A quantum dot of 20 unit cubes in two layers

Layer 1:
A B C ·
D E F G
H I J K

Layer 2:
L M N ·
O P Q ·
R S T ·

Layers are stacked along z, with x to the right and y up the page. Bound the lowest eigenvalue λ of the continuum −∇² in the union of A to T, with ψ = 0 on its surface. Then bound the probabilities of some well-occupied cubes.

Bounds, including those on probabilities, are rounded outwards (lower ones down, upper ones up). Gaps and the probabilities' ranges come from the printed bounds.

Enlarging the dot lowers λ, so the enclosing 4×3×2 box gives λ ≥ π²(1/16 + 1/9 + 1/4) ≥ 4.180. The ball of the same volume 20, with a radius just under 1.6839, lies lower too (Faber–Krahn), so λ ≥ π²/1.6839² ≥ 3.480. Along a wall-to-wall chord of length ℓ, the kinetic energy is at least π²/ℓ² per unit probability. Summed over the axis-parallel chords through a point, 1/ℓ² is 1/16 + 1/9 + 1/4 = 61/144 in D, E, F, H, I and J; 1/9 + 1/9 + 1/4 = 17/36 in A, B, C, L, M, N, O, P, Q, R, S and T; 1/16 + 1/4 + 1 = 21/16 in G and K. So λ ≥ 61π²/144 ≥ 4.180.

A plane section, which costs at least its own lowest level (certified separately), can replace two of the chords. Each cube then pays for its section and for the chord normal to it.

normal | sections and their lower bounds | a cheapest cube | λ ≥
x | ADHLOR, BEIMPS, CFJNQT 3.56; GK 12.33 | D: 3.56 + π²/16 | 4.17
y | DEFGOPQ, HIJKRST 3.49; ABCLMN 3.56 | D: 3.49 + π²/9 | 4.58
z | ABCDEFGHIJK 1.94; LMNOPQRST 2.19 | A: 1.94 + π²/4 | 4.40

The inscribed 3×3×2 box ABCDEFHIJLMNOPQRST gives λ ≤ 17π²/36 ≤ 4.661. A better trial state mixes the normalized ground states of two boxes, each extended by zero: u₁ on ABCDEFHIJLMNOPQRST (3×3×2, level 4.661) and u₂ on DEFGHIJK (4×2×1, level 12.96). Where they overlap, (∫uᵢuⱼ, ∫∇uᵢ·∇uⱼ) is (0.433, 1.82) for u₁u₂. These are rounded to the safe side, and ψ = 50u₁ + u₂ has ∫ψ² ≥ 2544.3 and ∫|∇ψ|² ≤ 11847.46, so λ ≤ 4.657.

Hersch's method gives each shared face its own number p, and adds p∫ψ² over that face to the energy on one side and −p∫ψ² on the other, which changes nothing in total. Each cube then separates into intervals with these Robin coefficients at their ends (∞ at walls), and λ is at least the lowest cube's level. The table gives each interval's two coefficients and its ground state, with rounded constants and coordinates measured within the cube, and adds up the exact levels, each rounded down.

cube | x ends: ground state | y | z | level ≥
A | (∞, −0.63): sin(1.02x) | (−0.61, ∞): sin(1.04(1−y)) | (∞, 0): sin(πz/2) | 1.031 + 1.082 + 2.467 = 4.580
B | (0.63, 0.49): cos(1.01x − 0.56) | (−0.61, ∞): sin(1.04(1−y)) | (∞, 0.01): sin(1.58z) | 1.019 + 1.082 + 2.487 = 4.588
C | (−0.49, ∞): sin(1.18(1−x)) | (−0.78, ∞): sin(0.795(1−y)) | (∞, 0.05): sin(1.60z) | 1.382 + 0.631 + 2.566 = 4.579
D | (∞, −0.64): sin(1.00x) | (0.6, 0.61): cos(1.05y − 0.52) | (∞, 0.01): sin(1.58z) | 1.005 + 1.097 + 2.487 = 4.589
E | (0.64, 0.51): cos(1.02x − 0.56) | (0.59, 0.61): cos(1.04y − 0.51) | (∞, −0.01): sin(1.56z) | 1.044 + 1.088 + 2.447 = 4.579
F | (−0.51, 3.03): sin(0.722(1−x) + 0.23) | (0.57, 0.78): cos(1.10y − 0.48) | (∞, 0.21): sin(1.69z) | 0.521 + 1.203 + 2.870 = 4.594
G | (−3.03, ∞): sinh(3.02(1−x)) | (0.79, ∞): sin(1.95(1−y)) | (∞, ∞): sin(πz) | −9.094 + 3.821 + 9.869 = 4.596
H | (∞, −0.63): sin(1.02x) | (∞, −0.6): sin(1.05y) | (∞, 0): sin(πz/2) | 1.031 + 1.108 + 2.467 = 4.606
I | (0.63, 0.48): cos(1.01x − 0.56) | (∞, −0.59): sin(1.06y) | (∞, −0.01): sin(1.56z) | 1.010 + 1.133 + 2.447 = 4.590
J | (−0.48, 2.46): sin(0.689(1−x) + 0.27) | (∞, −0.57): sin(1.09y) | (∞, 0.24): sin(1.71z) | 0.475 + 1.184 + 2.924 = 4.583
K | (−2.46, ∞): sinh(2.42(1−x)) | (∞, −0.79): sin(0.777y) | (∞, ∞): sin(πz) | −5.864 + 0.604 + 9.869 = 4.609
L | (∞, −0.63): sin(1.02x) | (−0.61, ∞): sin(1.04(1−y)) | (0, ∞): cos(πz/2) | 1.031 + 1.082 + 2.467 = 4.580
M | (0.63, 0.53): cos(1.03x − 0.55) | (−0.61, ∞): sin(1.04(1−y)) | (−0.01, ∞): sin(1.56(1−z)) | 1.054 + 1.082 + 2.447 = 4.583
N | (−0.53, ∞): sin(1.13(1−x)) | (−0.66, ∞): sin(0.976(1−y)) | (−0.05, ∞): sin(1.54(1−z)) | 1.284 + 0.953 + 2.366 = 4.603
O | (∞, −0.63): sin(1.02x) | (0.61, 0.61): cos(1.05y − 0.53) | (−0.01, ∞): sin(1.56(1−z)) | 1.031 + 1.105 + 2.447 = 4.583
P | (0.63, 0.47): cos(1.00x − 0.56) | (0.6, 0.61): cos(1.05y − 0.52) | (0.01, ∞): sin(1.58(1−z)) | 1.001 + 1.097 + 2.487 = 4.585
Q | (−0.47, ∞): sin(1.20(1−x)) | (0.58, 0.66): cos(1.06y − 0.50) | (−0.21, ∞): sin(1.42(1−z)) | 1.431 + 1.120 + 2.028 = 4.579
R | (∞, −0.63): sin(1.02x) | (∞, −0.61): sin(1.04y) | (0, ∞): cos(πz/2) | 1.031 + 1.082 + 2.467 = 4.580
S | (0.63, 0.45): cos(0.992x − 0.57) | (∞, −0.6): sin(1.05y) | (0.01, ∞): sin(1.58(1−z)) | 0.983 + 1.108 + 2.487 = 4.578
T | (−0.45, ∞): sin(1.22(1−x)) | (∞, −0.58): sin(1.08y) | (−0.24, ∞): sin(1.40(1−z)) | 1.479 + 1.159 + 1.963 = 4.601

Hence λ ≥ 4.578, set by S, which falls short of the planes' 4.58 only by rounding. Subdividing tightens this. Each row below uses the optimal p on its grid for the lower bound, and Rayleigh–Ritz with piecewise triquadratic functions for the upper one. Graded parts grow as 1:3:5 from both ends.

parts per side | numbers p | functions | lower | upper | gap/upper | time
1 | 36 | 81 | 4.586 | 4.647 | 1.3% | 20 ms
2 equal | 384 | 931 | 4.598 | 4.621 | 0.50% | 80 ms
4 equal | 3456 | 8775 | 4.607 | 4.618 | 0.24% | 1.2 s
4 graded | 3456 | 8775 | 4.6101 | 4.6172 | 0.15% | 1.6 s
6 graded | 12096 | 31211 | 4.6130 | 4.6165 | 0.076% | 16 s

Add a potential ±v where the ground state has probability P. As a trial state it gives λ(±v) ≤ λ ± vP, so with λ ≤ 4.6165, Hersch's lower bounds on λ(+v) and λ(−v) confine P.

place | v | λ(+v) ≥ | λ(−v) ≥ | proved range of P | best trial state
E | 1 | 4.7826 | 4.4181 | 16.6% to 19.9% | 18.2%
P | 1 | 4.7813 | 4.4192 | 16.4% to 19.8% | 18.1%
F | 1 | 4.6754 | 4.5317 | 5.8% to 8.5% | 7.0%